Free energy of the three-state Potts antiferromagnet on a three-dimensional net with coordination 4 and 7

The infinite net has sites A, B and C in each cell (x,y,z). The bonds are A–A(1,0,0), A–A(0,0,1), A–B, A–C, A–C(0,0,−1), B–B(0,0,1), B–C(0,−1,0), C–C(1,0,0), C–C(0,0,1) and their translates, where a bare letter means cell 0. Each site has one of the colours a, b, c, and δᵢⱼ is 1 for equal colours and 0 otherwise. The Boltzmann weight has a factor (2/3)^δᵢⱼ for each bond. Z sums these weights on a box of N sites with free boundaries. Bound p = lim (ln Z)/N, which is −βf per site.

Bounds are rounded outwards (lower ones down, upper ones up), and the gaps between them come from the printed numbers.

The best product state found is uniform. By Gibbs–Bogoliubov, p is at least any state's entropy plus its mean log weight, here ln 3 + ln(2/3), so p ≥ 0.6931.

Order the sites by z, then y, then x, then letter, and write the weight as a product of one factor W per site, which depends on that site and on a few earlier ones, its shield. Summing over the last site turns its W into a number R(shield), and so on backwards, so each site multiplies Z by between min R and max R. Moving a positive factor from some sites in one W to their translates in another leaves p unchanged, and can make R more even. Each site is numbered 0, and its shield 1, 2, … is the first k of its list.
A: A(−1,0,0), C(0,0,−1), A(0,0,−1), C(−1,0,0), C(1,0,−1), A(1,0,−1), C(0,−1,0), B(0,0,−1), C(2,0,−1)
B: A, C(0,−1,0), B(0,0,−1), C(−1,0,0), C(1,−1,0), C(−1,−1,0), A(0,−1,0), C(0,0,−1), A(−1,0,0)
C: A, C(−1,0,0), C(0,0,−1), C(1,0,−1), B(0,1,−1), C(2,0,−1), A(−1,0,0), A(1,0,−1), C(0,1,−1)
Shield states are listed up to permuting the colours.

With nothing moved, only the sites that interact with site 0 matter.
A: W = (2/3)^(δ₀₁ + δ₀₂ + δ₀₃), so R(aaa) = 8/27 + 2 = 62/27, R(aab) = R(aba) = R(abb) = 4/9 + 2/3 + 1 = 19/9, R(abc) = 3×2/3 = 2.
B: W = (2/3)^(δ₀₁ + δ₀₂ + δ₀₃), so R(aaa) = 8/27 + 2 = 62/27, R(aab) = R(aba) = R(abb) = 4/9 + 2/3 + 1 = 19/9, R(abc) = 3×2/3 = 2.
C: W = (2/3)^(δ₀₁ + δ₀₂ + δ₀₃), so R(aaa) = 8/27 + 2 = 62/27, R(aab) = R(aba) = R(abb) = 4/9 + 2/3 + 1 = 19/9, R(abc) = 3×2/3 = 2.
Hence 2 × 2 × 2 ≤ e^(3p) ≤ 62/27 × 62/27 × 62/27, and 0.693 ≤ p ≤ 0.832.

At k = 3, move factors from 2,3 of A to 0,1 of C and 1,3 of C to 0,2 of A.
A: W = (2/3)^(δ₀₁ + δ₀₂ + δ₀₃) · (12/13)^(−δ₀₂ + δ₂₃), so R(aaa) = 8/27 + 2×12/13 = 752/351, R(aab) = 13/27 + 2/3 + 1 = 58/27, R(aba) = 4/9 + 13/18 + 1 = 13/6, R(abb) = 8/13 + 4/9 + 12/13 = 232/117, R(abc) = 2×2/3 + 13/18 = 37/18.
B: W = (2/3)^(δ₀₁ + δ₀₂ + δ₀₃), so R(aaa) = 8/27 + 2 = 62/27, R(aab) = R(aba) = R(abb) = 4/9 + 2/3 + 1 = 19/9, R(abc) = 3×2/3 = 2.
C: W = (2/3)^(δ₀₁ + δ₀₂ + δ₀₃) · (13/12)^(δ₀₁ − δ₁₃), so R(aaa) = 8/27 + 2×12/13 = 752/351, R(aab) = 13/27 + 2/3 + 1 = 58/27, R(aba) = 4/9 + 8/13 + 12/13 = 232/117, R(abb) = 13/18 + 4/9 + 1 = 13/6, R(abc) = 13/18 + 2×2/3 = 37/18.
Hence 232/117 × 2 × 232/117 ≤ e^(3p) ≤ 13/6 × 62/27 × 13/6, and 0.687 ≤ p ≤ 0.793.

At k = 5, move factors from 1,2 of A to 0,5 of A; 2,3 of A to 0,1 of C; 2,3 of B to 0,5 of C; 1,2 of C to 0,4 of A; 1,3 of C to 0,2 of A and 2,3 of C to 0,4 of C.
A: W = (2/3)^(δ₀₁ + δ₀₂ + δ₀₃) · (29/28)^(δ₀₅ − δ₁₂) · (22/23)^δ₂₃ · (27/26)^δ₀₄ · (25/24)^δ₀₂. The 41 sums run from R(abbbb) = 0.63768 + 0.47629 + 0.95652 ≈ 2.070 to R(abacc) = 0.444 + 0.694 + 1.076 = 2.214.
B: W = (2/3)^(δ₀₁ + δ₀₂ + δ₀₃) · (17/18)^δ₂₃. The 41 sums run from R(abbaa) = 17/27 + 34/81 + 17/18 = 323/162 to R(aaaaa) = 68/243 + 2×17/18 = 527/243.
C: W = (2/3)^(δ₀₁ + δ₀₂ + δ₀₃) · (23/22)^δ₀₁ · (18/17)^δ₀₅ · (26/27)^δ₁₂ · (24/25)^(−δ₀₄ + δ₁₃ + δ₂₃). The 41 sums run from R(aaaaa) = 0.3032 + 2×0.8875 ≈ 2.078 to R(abbcc) = 0.669 + 0.427 + 1.059 = 2.155.
Hence, rounding outwards, 2.070 × 323/162 × 2.078 ≤ e^(3p) ≤ 2.215 × 527/243 × 2.155, and 0.716 ≤ p ≤ 0.780.

Next, arbitrary moved factors are optimized for each side separately, the lower one by a local search. The upper bound is then the Markov entropy decomposition, which replaces the entropy per site by that of a site given its shield. Gaps are relative to Δ = p − 0.6931, the gain over uniformly random states, which is 0.0504 at the midpoint of the best bounds.
k | shield states | p ≥ | p ≤ | gap/Δ | time
3 | 15 | 0.704 | 0.791 | 173% | 0.08 s
4 | 42 | 0.714 | 0.783 | 137% | 0.1 s
5 | 123 | 0.722 | 0.767 | 89% | 0.2 s
6 | 366 | 0.728 | 0.759 | 62% | 0.2 s
7 | 1,095 | 0.733 | 0.759 | 52% | 0.6 s
8 | 3,282 | 0.738 | 0.750 | 24% | 1 s
9 | 9,843 | 0.738 | 0.749 | 22% | 6 s

Adding B(0,0,−1) for A, C(0,0,−1) for B and A(1,0,−1) for C at k = 8 divides the gap by 2.2. The Bethe approximation, 0.7453, is not excluded by the bounds. At k = 6, the upper bound is 0.832 with nothing moved, no better with one-site factors, 0.761 with pairs and 0.759 with triples, as with all factors.

The local distribution that attains the k = 9 upper bound has, uncertified, ⟨δᵢⱼ⟩ = 0.240, against 0.333 in the product state. With the weight (2/3)^(δᵢⱼ) changed to w^(δᵢⱼ), w = 5/9 gives p ≤ 0.630 and w = 4/5 gives p ≤ 0.893. As p is convex in ln w, with slope 3⟨δᵢⱼ⟩, chords to p ≥ 0.738 prove 0.197 ≤ ⟨δᵢⱼ⟩ ≤ 0.284, averaged over bonds. For the entropy s = p − 3⟨δᵢⱼ⟩ ln(2/3) that means 0.97 ≤ s ≤ 1.10, out of ln 3 = 1.099.